Cutting a 2×4 ladder into fragments: lower bounds in the Hubbard model

The eight sites have one orbital each, and the 10 bonds are 1–2–3–4, 5–6–7–8, 1–5, 2–6, 3–7 and 4–8. The Hamiltonian is H = −t Σ hᵢⱼ + U Σ nᵢ↑nᵢ↓, where hᵢⱼ = Σσ (c†ᵢσ cⱼσ + h.c.) hops along a bond. Here t = 1 and U = 6, so energies are in units of t.

We bound E₀, the lowest energy of this finite lattice model with six electrons, using interacting pieces of at most six sites.

Bounds are rounded outwards (lower ones down, upper ones up), unless marked “about”. Gaps and percentages come from the printed numbers.

From above, the best determinant found, which breaks spin symmetry with |n↑ − n↓| up to 0.80, gives −4.909 and a Lanczos vector of spin 0 over 3136 determinants gives E₀ ≤ −6.180, with a hopping energy of −7.75. For a lower bound, put xᵢ = nᵢ − 1 and qᵢ = xᵢ²/2. Since Σxᵢ = −2, the on-site terms equal 6Σqᵢ − 6, and any multiple μ(Σxᵢ + 2) can be subtracted. If H is cut into pieces, E₀ is at least the sum of their lowest eigenvalues, each taken over all electron numbers N and spins S (Anderson's bound).

Start with the stars (a site and its neighbours). Each term is shared equally among those of the eight pieces that contain it. Here μ = −1.8, which leaves a constant of −2.4. Like pieces share a row.

piece | how many | N, S | energy ≥
−0.5(h₁₂ + h₂₃ + h₂₆) + 2q₁ + 1.5(q₂ + q₃ + q₆) + 0.6x₁ + 0.45(x₂ + x₃ + x₆) | 4 | 3, 1/2 | −0.941
−0.5(h₁₂ + h₁₅) + 2(q₁ + q₅) + 1.5q₂ + 0.6(x₁ + x₅) + 0.45x₂ | 4 | 3, 1/2 | −0.652

So E₀ ≥ −2.4 − 4×0.941 − 4×0.652 = −8.772. The pieces' ground states disagree: ⟨h₁₂⟩ is 0.73 in {1, 2, 3, 6} but 1.18 in {1, 2, 5} (the symmetry-averaged trial state has 0.91), and ⟨q₂⟩ is 0.072 in {1, 2, 5} but 0.206 in {1, 2, 3, 6} (the trial state has 0.175). Moving a little of a term to the piece where it contributes the higher energy raises the sum.

The next table tunes the shares, then adds a free-electron piece that spans the whole graph (its minimum is −Σ|one-electron levels|), and then lets overlapping pieces trade terms Sᵢ·Sⱼ, xᵢxⱼ and longer hops that cancel in the sum. Each entry has its own tuned μ. A piece that lies inside a larger one is dropped.

pieces | how many | sites in each | equal | tuned | free piece | trades | gap/hopping energy | seconds
bonds | 10 | 2 | −11.151 | −10.864 | −8.753 | −8.753 | 33% | 0.2
stars | 8 | 3–4 | −8.757 | −8.204 | −8.080 | −7.734 | 20% | 0.2
connected triples | 16 | 3 | −9.821 | −9.419 | −8.485 | −8.082 | 25% | 0.4
squares | 3 | 4 | −7.465 | −7.415 | −7.406 | −7.226 | 13% | 0.5
connected sets of four | 21 | 4 | −8.873 | −7.110 | −7.110 | −6.957 | 10% | 2.2
fused squares (joined in pairs where they share a bond) | 2 | 6 | −6.580 | −6.279 | −6.279 | −6.278 | 1.3% | 3.2
bonds with all their neighbours | 4 | 6 | −7.468 | −6.279 | −6.279 | −6.278 | 1.3% | 11

For the fused squares, the three steps remove 75%, 0% and 0.3% of the equal shares' gap. Without the free piece, the tuned bonds do worse than simply dropping U, which gives about −9.71.

Here is a whole certificate on the fused squares, with the shares from the column “tuned” rounded. Here μ = −2.12, which leaves a constant of −1.76. Copies are images under the symmetries of H. A piece's slack is its mean in the symmetry-averaged trial state less its bound.

piece | copies | N, S | energy ≥ | slack
−(h₁₂ + h₁₅ + h₅₆) − 0.5(h₂₃ + h₆₇) − 0.76h₂₆ − 0.24h₃₇ + 6(q₁ + q₅) + 4.83(q₂ + q₆) + 1.17(q₃ + q₇) + 2.12(x₁ + x₅) + 1.69(x₂ + x₆) + 0.43(x₃ + x₇) | 2 | 5, 1/2 | −2.262 | 0.052

So E₀ ≥ −1.76 − 2×2.262 = −6.284. The best entry in the table of all the cuts gives −6.278 ≤ E₀ ≤ −6.180.